The three lowest ¹D levels of Ar¹⁴⁺, by Lehmann's method

Ar¹⁴⁺ has four electrons around a clamped point nucleus of charge Z = 18. In the continuum, H = Σᵢ(pᵢ²/2 − 18/rᵢ) + Σᵢ<ⱼ 1/rᵢⱼ hartree. The sector ¹D has spin 0, L = 2 and even parity, with multiplets at E₁ ≤ E₂ ≤ …. Enclose E₁, E₂ and E₃.

Bounds and ranges are rounded outwards (lower ends down, upper ends up), with c and η rounded up. Gaps and the last table's ranges come from the printed numbers.

For a large nuclear charge Z, first-order perturbation theory gives:
order as Z → ∞ | configuration | energy | at Z = 18
1 | 1s²2p² | −(5/4)Z² + 1.7472Z | −373.55
2 | 96.8% 1s²2s3d and 3.2% 1s²2p3p | −(85/72)Z² + 1.3536Z | −358.14
3 | 96.8% 1s²2p3p and 3.2% 1s²2s3d | −(85/72)Z² + 1.4139Z | −357.05
4 | 99.5% 1s²2s4d, 0.5% 1s²2p4p and traces of others | −(37/32)Z² + 1.2084Z | −352.87

Lehmann's method needs a proved count of the ¹D levels below some ρ. Bazley's inequality 1/r₁₂ ≥ P(P r₁₂ P)⁻¹P gives solvable Hamiltonians below H, where P projects on pairs from a set of hydrogenic and compact Slater-type orbitals. All omitted orbitals of each l are lowered to the first of them (marked ≥) and feel no repulsion, so the lowest state that uses one is infinitely degenerate, and caps every bound.
orbitals | states | cap (core + omitted orbitals) | E₁ ≥ | E₂ ≥ | E₃ ≥ | E₄ ≥
no repulsion | – | – | −405 | −382.5 | −382.5 | −374.625
1s–2s, 2p–4p, 3d–4d, 4f | 823 | ²S + ≥5d at −356.611 | −379.493 | −363.020 | −362.109 | −357.468
1s–2s, 2p–4p, 3d–4d, 4f + 2 compact | 1586 | ²S + ≥5d at −354.353 | −377.146 | −360.762 | −359.929 | −355.211
1s–3s, 2p–4p, 3d–5d, 4f + 5 compact | 7603 | ²P° + ≥5p at −352.525 | −376.160 | −359.937 | −359.122 | −354.366
1s–3s, 2p–4p, 3d–5d, 4f + 14 compact | 51968 | ²P° + ≥5p at −352.118 | −375.392 | −359.514 | −358.530 | −353.981

From above, 500 Gaussians exp(−Σ aᵢⱼ rᵢ·rⱼ) times (uₓ + iu_y)(vₓ + iv_y), with u and v linear in the rᵢ, projected on ¹D, give E₁ ≤ −374.8646, E₂ ≤ −359.0299 and E₃ ≤ −358.037. E₁ and E₂ are at least 15 apart; E₂ and E₃ are at least 0.49 apart; E₃ and E₄ are at least 4.0 apart. So exactly three levels lie below ρ = −353.981.

If (H − x)(H − ρ)/(H + c) is negative on a j-dimensional trial space, with H + c > 0, at least j levels lie between x and ρ. For normalized Ritz vectors ψᵢ with values Uᵢ, the inverse is needed only on Rᵢ = (H − Uᵢ)ψᵢ, and only from above (Goerisch). Split H into kinetic and potential energy, T + V. In this sector H ≥ −375.392, so a dilation gives 0.81T + V ≥ −375.392/0.81. Hence H + c ≥ 0.19(T + 40) for c = 472 ≥ 0.19 × 40 + 375.392/0.81. Heat kernels then give a matrix η ≥ ⟨Rᵢ,(T + 40)⁻¹Rⱼ⟩. As (ρ + c)/0.19 ≤ 622, level i loses about 622ηᵢᵢ/(ρ − Uᵢ) while that is well below the spacings. Otherwise a higher vector's loss can drag down the levels beneath it. The proved bounds solve the whole 3×3 problem, in ball arithmetic.
25 Gaussians (4.5 s):
  U₁ = −373.852, ‖R₁‖² = 24200, η₁₁ = 0.773, proved E₁ ≥ −428.0
  U₂ = −358.372, ‖R₂‖² = 19000, η₂₂ = 0.486, proved E₂ ≥ −401.1
  U₃ = −356.903, ‖R₃‖² = 22000, η₃₃ = 0.863, proved E₃ ≥ −392.3
70 Gaussians (21 s):
  U₁ = −374.790, ‖R₁‖² = 8550, η₁₁ = 0.0647, proved E₁ ≥ −376.75
  U₂ = −358.899, ‖R₂‖² = 9240, η₂₂ = 0.0899, proved E₂ ≥ −369.7
  U₃ = −357.925, ‖R₃‖² = 8690, η₃₃ = 0.0822, proved E₃ ≥ −369.1
200 Gaussians (150 s):
  U₁ = −374.859, ‖R₁‖² = 3430, loss ≈ 622 × 0.00550/20.9 = 0.16, proved E₁ ≥ −375.024
  U₂ = −359.021, ‖R₂‖² = 3360, loss ≈ 622 × 0.00914/5.04 = 1.1, proved E₂ ≥ −360.14
  U₃ = −358.028, ‖R₃‖² = 3480, loss ≈ 622 × 0.00850/4.05 = 1.3, proved E₃ ≥ −359.32
500 Gaussians (1000 s):
  U₁ = −374.8646, ‖R₁‖² = 1110, loss ≈ 622 × 4.62×10⁻⁴/20.9 = 0.014, proved E₁ ≥ −374.8784
  U₂ = −359.0299, ‖R₂‖² = 1010, loss ≈ 622 × 7.40×10⁻⁴/5.05 = 0.091, proved E₂ ≥ −359.1209
  U₃ = −358.037, ‖R₃‖² = 1170, loss ≈ 622 × 7.60×10⁻⁴/4.06 = 0.12, proved E₃ ≥ −358.154

Lower bounds with 500 Gaussians, and gaps relative to binding energies of about 28.4, 12.5 and 11.5:
method | E₁ | E₂ | E₃
comparison Hamiltonian | −375.392 (1.9%) | −359.514 (3.9%) | −358.530 (4.3%)
Lehmann without the weight 1/(H + c) | −649 (965%) | −558 (1600%) | −428.3 (611%)
one vector, ρ = the next comparison level | −374.8823 (0.062%) | −359.906 (7.0%) | −358.154 (1.0%)
one vector, ρ = the bound just proved for the level above | −374.8823 (0.062%) | −359.529 (4.0%) | −358.154 (1.0%)
all three vectors together | −374.8784 (0.049%) | −359.1209 (0.73%) | −358.154 (1.0%)
For E₁, moving ρ from −359.514 to −353.981 by including the higher vectors narrows the gap by a factor of 1.3.

The ¹D continuum starts at the lowest ²S level of Ar¹⁵⁺, which a separate calculation puts in [−346.500, −346.498]. The best enclosures follow, with each binding energy also written as 112.5/ν². The last two columns are the trial states', and uncertified.
i | Eᵢ | Eᵢ − E₁ | binding | ν | ⟨Σrᵢ⟩ | repulsion
1 | [−374.8784, −374.8646] | 0 | [28.364, 28.381] | [1.99095, 1.99156] | 0.802 | 28.80
2 | [−359.1209, −359.0299] | [15.74, 15.85] | [12.529, 12.623] | [2.985, 2.997] | 1.23 | 22.57
3 | [−358.154, −358.037] | [16.71, 16.85] | [11.53, 11.66] | [3.106, 3.124] | 1.30 | 23.47